Is the CCSD density matrix that of any state? Isoxazole (C₃H₃NO) with C1–H1 at 2.1 Å, (8e, 8o)

The model geometry is planar Cs, with these bond lengths in Å: C1–C2 1.41; C1–C3 1.36; C2–N 1.30; N–O 1.35; C3–O 1.33; C1–H1 1.07; C2–H2 1.07; C3–H3 1.07. Angles: C3–C1–C2 103°, N–C2–C1 111°, H1–C1–C2 128°, H2–C2–C1 129°, H3–C3–C1 133°. From there C1–H1 is set to 2.1 Å, the pieces moving rigidly. H is the Coulomb Hamiltonian of 8 electrons in the 8 natural orbitals of a ¹A′ CASSCF/6-31G solution, with 14 inner orbitals (13 a′, 1 a″) kept full. This finite model is defined by its integrals in double precision, and its lower bounds say nothing about the continuum.

Orbitals (Cs labels; main atomic weights):
1 (a′): σ(C3–H3); H3 1s 41%, C3 2p 39%
2 (a″): π(C–C, C–N); C1 2p 38%, C2 2p 36%
3 (a″): π(C2–N, C1–C3); N 2p 42%, C3 2p 31%
4 (a′): σ(C1–H1); H1 1s 48%, C1 2p 38%
5 (a′): σ*(C1–H1); H1 1s 52%, C1 2p 33%
6 (a″): π*(C–N, N–O, C–O, C–C); C3 2p 32%, N 2p 30%, C2 2p 17%
7 (a″): π*(C–C, C–N); C1 2p 38%, C2 2p 33%
8 (a′): σ*(C3–H3); H3 1s 56%, C3 2p 21%

The determinant Φ with occupations |22220000⟩ lies at −244.2577 hartree. E is H's lowest singlet eigenvalue, in millihartree (mEh) from there, and −E will be called the correlation energy. Which positivity conditions do the CCSD moments break, and does that take the CCSD energy below E?

Energy bounds are rounded outwards (lower ones down, upper ones up), and the Hartree–Fock, MP2, CCSD and CCSD(T) energies towards E. The bounds' gaps, and the percentages that follow, come from the printed numbers.

⟨H⟩ is linear in the one- and two-electron density matrices (the moments), so its minimum under conditions that every state obeys is a lower bound, here certified in interval arithmetic. The minimizing moments are called the optimum. With annihilators a, occupations n = a†a and their total N, ⟨B†B⟩ ≥ 0 for any linear combination B of monomials aa (D), a†a† (Q) or a†a (G). For aaa (T1) or a†aa (T2), the three-electron terms cancel in ⟨B†B + BB†⟩ ≥ 0. The moments are spin-invariant, and obey the sum rules ⟨X(N − 8)⟩ = ⟨XS_z⟩ = 0 for X = 1 or a†a.

Full CI (900 ¹A′ functions) gives a state Ψ with the leading weights |22220000⟩ 0.782, |22202000⟩ 0.115, |21120110⟩ 0.028, |22020200⟩ 0.027, |20220020⟩ 0.0076, |02220002⟩ 0.0061. Ψ proves E ≤ −155.308 and is numerically exact, so a lower bound's gap to that is its own slack. MP2, CCSD (iterated from the CISD amplitudes) and CCSD(T) are floating-point values for the same H, on the restricted Hartree–Fock solution that Φ relaxes to. Its HOMO–LUMO gap is 0.43 hartree. In mEh from Φ, it lies at −0.484, MP2 at −88.554, CCSD at −154.835 and CCSD(T) at −155.264.

The CCSD moments are symmetrized matrix elements between its left (Λ) and right states. They obey the sum rules and give its energy, but since the two states differ, squares need not be positive. Like the optima, they are uncertified. In this selection, n with no arrow counts both spins, and S is an orbital's spin.
rounded mean of | Ψ | CCSD | DQG+T1+T2 | DQG
n₁ | 1.981 | 1.982 | 1.981 | 1.978
n₂ | 1.931 | 1.932 | 1.930 | 1.916
n₃ | 1.886 | 1.885 | 1.885 | 1.873
n₄ | 1.735 | 1.734 | 1.735 | 1.733
n₅ | 0.265 | 0.267 | 0.265 | 0.276
n₆ | 0.112 | 0.113 | 0.112 | 0.120
n₇ | 0.072 | 0.071 | 0.073 | 0.082
n₈ | 0.018 | 0.018 | 0.018 | 0.021
a†₅↑a†₅↓a₄↓a₄↑ | −0.331 | −0.331 | −0.330 | −0.333
a†₆↑a†₆↓a₃↓a₃↑ | −0.171 | −0.175 | −0.172 | −0.182
a†₇↑a†₇↓a₂↓a₂↑ | −0.097 | −0.100 | −0.097 | −0.122
S₂·S₃ | −0.020 | −0.021 | −0.021 | −0.013
S₆·S₇ | −0.020 | −0.020 | −0.021 | −0.011

An eigenvalue is the least value of a condition's mean square over B with coefficients of norm 1. For the CCSD moments:
condition | eigenvalue | its operator B
D | −0.00089 | 0.50 a₆↓a₅↑ − 0.50 a₆↑a₅↓ + 0.49 a₇↓a₅↑ − 0.49 a₇↑a₅↓ + …
Q | −0.00086 | 0.50 a†₃↑a†₄↓ − 0.50 a†₃↓a†₄↑ + 0.49 a†₂↑a†₄↓ − 0.49 a†₂↓a†₄↑ + …
G | −0.0013 | 0.42 a†₄↑a₅↑ + 0.42 a†₄↓a₅↓ + 0.38 a†₂↑a₇↑ + 0.38 a†₂↓a₇↓ + 0.26 a†₃↑a₇↑ + …
T1 | above −10⁻⁵ | –
T2 | −0.0043 | 0.51 n₅↑a₄↑ + 0.50 n₅↓a₄↑ − 0.47 a†₄↓a₅↓a₅↑ − 0.36 n₄↓a₄↑ + 0.14 n₇↓a₄↑ + …

CCSD violates D, for example on orbitals 4 [σ(C1–H1)] and 5 [σ*(C1–H1)]. Take B₁ = a₄↓a₄↑ and B₂ = a₅↓a₅↑.
rounded mean of | Ψ | CCSD
B₁†B₁ = n₄↑n₄↓ | 0.86230 | 0.86076
B₂†B₂ = n₅↑n₅↓ | 0.12725 | 0.12726
B₁†B₂ = a†₄↑a†₄↓a₅↓a₅↑ | −0.33102 | −0.33139
In the last column the cross term's size exceeds the Cauchy–Schwarz limit √(0.86076×0.12726) = 0.33097. For B = 3B₁ + 8B₂, ⟨B†B⟩ = 9×0.86076 + 64×0.12726 − 48×0.33139 = −0.01524, against 0.01574 in Ψ.

CCSD violates Q, for example on orbitals 4 [σ(C1–H1)] and 5 [σ*(C1–H1)]. Take B₁ = a†₅↑a†₅↓ and B₂ = a†₄↑a†₄↓.
rounded mean of | Ψ | CCSD
B₁†B₁ = (1−n₅↑)(1−n₅↓) = 1 − n₅↑ − n₅↓ + n₅↑n₅↓ | 0.86224 | 0.86072
B₂†B₂ = (1−n₄↑)(1−n₄↓) = 1 − n₄↑ − n₄↓ + n₄↑n₄↓ | 0.12720 | 0.12723
B₁†B₂ = a₅↓a₅↑a†₄↑a†₄↓ = a†₄↑a†₄↓a₅↓a₅↑ | −0.33102 | −0.33139
In the last column the cross term's size exceeds the Cauchy–Schwarz limit √(0.86072×0.12723) = 0.33092. For B = 3B₁ + 8B₂, ⟨B†B⟩ = 9×0.86072 + 64×0.12723 − 48×0.33139 = −0.01752, against 0.01200 in Ψ.

CCSD violates G, for example on orbitals 2 [π(C–C, C–N)], 3 [π(C2–N, C1–C3)], 4 [σ(C1–H1)], 5 [σ*(C1–H1)] and 7 [π*(C–C, C–N)]. Take B₁ = a†₅↓a₂↓, B₂ = a†₅↓a₃↓ and B₃ = a†₄↑a₇↑.
rounded mean of | Ψ | CCSD
B₁†B₁ = n₂↓(1−n₅↓) = n₂↓ − n₂↓n₅↓ | 0.83919 | 0.83446
B₂†B₂ = n₃↓(1−n₅↓) = n₃↓ − n₃↓n₅↓ | 0.81926 | 0.81103
B₃†B₃ = (1−n₄↑)n₇↑ = n₇↑ − n₄↑n₇↑ | 0.00650 | 0.00213
B₁†B₂ = (1 − n₅↓)a†₂↓a₃↓ | 0.00124 | 0.00141
B₁†B₃ = a†₂↓a₅↓a†₄↑a₇↑ = a†₂↓a†₄↑a₇↑a₅↓ | 0.03324 | 0.03664
B₂†B₃ = a†₃↓a₅↓a†₄↑a₇↑ = a†₃↓a†₄↑a₇↑a₅↓ | 0.02420 | 0.02315
For B = 2B₁ + B₂ − 39B₃, the last column gives ⟨B†B⟩ = 4×0.83446 + 0.81103 + 1521×0.00213 + 4×0.00141 − 156×0.03664 − 78×0.02315 = −0.12730, against 6.99444 in Ψ.

The lower bounds L are:
conditions | L | gap over −E | seconds
DQ | −820.953 | 429% | 0.3
DQG | −167.936 | 8.1% | 0.4
DQG+T1 | −158.474 | 2.0% | 0.8
DQG+T1+T2 | −155.689 | 0.25% | 7.2
Each comes with an identity ⟨H⟩ − L = a sum of squares, which holds for any moments that obey the sum rules. Split by condition, the certificates found give, in mEh:
certificate | moments | D | Q | G | T1 | T2 | rounding | ⟨H⟩ − L
DQ | Ψ | 334.879 | 330.765 | – | – | – | 0.001 | 665.645
DQ | CCSD | 335.405 | 330.713 | – | – | – | 0.000 | 666.118
DQG | Ψ | 2.548 | 1.396 | 8.683 | – | – | 0.001 | 12.628
DQG | CCSD | 2.421 | 1.281 | 9.398 | – | – | 0.001 | 13.101
DQG+T1 | Ψ | 0.166 | 0.119 | 1.202 | 1.677 | – | 0.002 | 3.166
DQG+T1 | CCSD | 0.015 | −0.060 | 1.766 | 1.919 | – | −0.001 | 3.639
DQG+T1+T2 | Ψ | 0.018 | 0.016 | 0.118 | 0.004 | 0.225 | 0.000 | 0.381
DQG+T1+T2 | CCSD | −0.004 | −0.026 | 0.442 | 0.010 | 0.431 | 0.001 | 0.854

CCSD is at least 0.473 mEh above E (about 0.30% of −E), although no state has its moments. CCSD(T) is at least 0.044 mEh above E (about 0.028% of −E). MP2 is at least 66.754 mEh above E (about 43% of −E).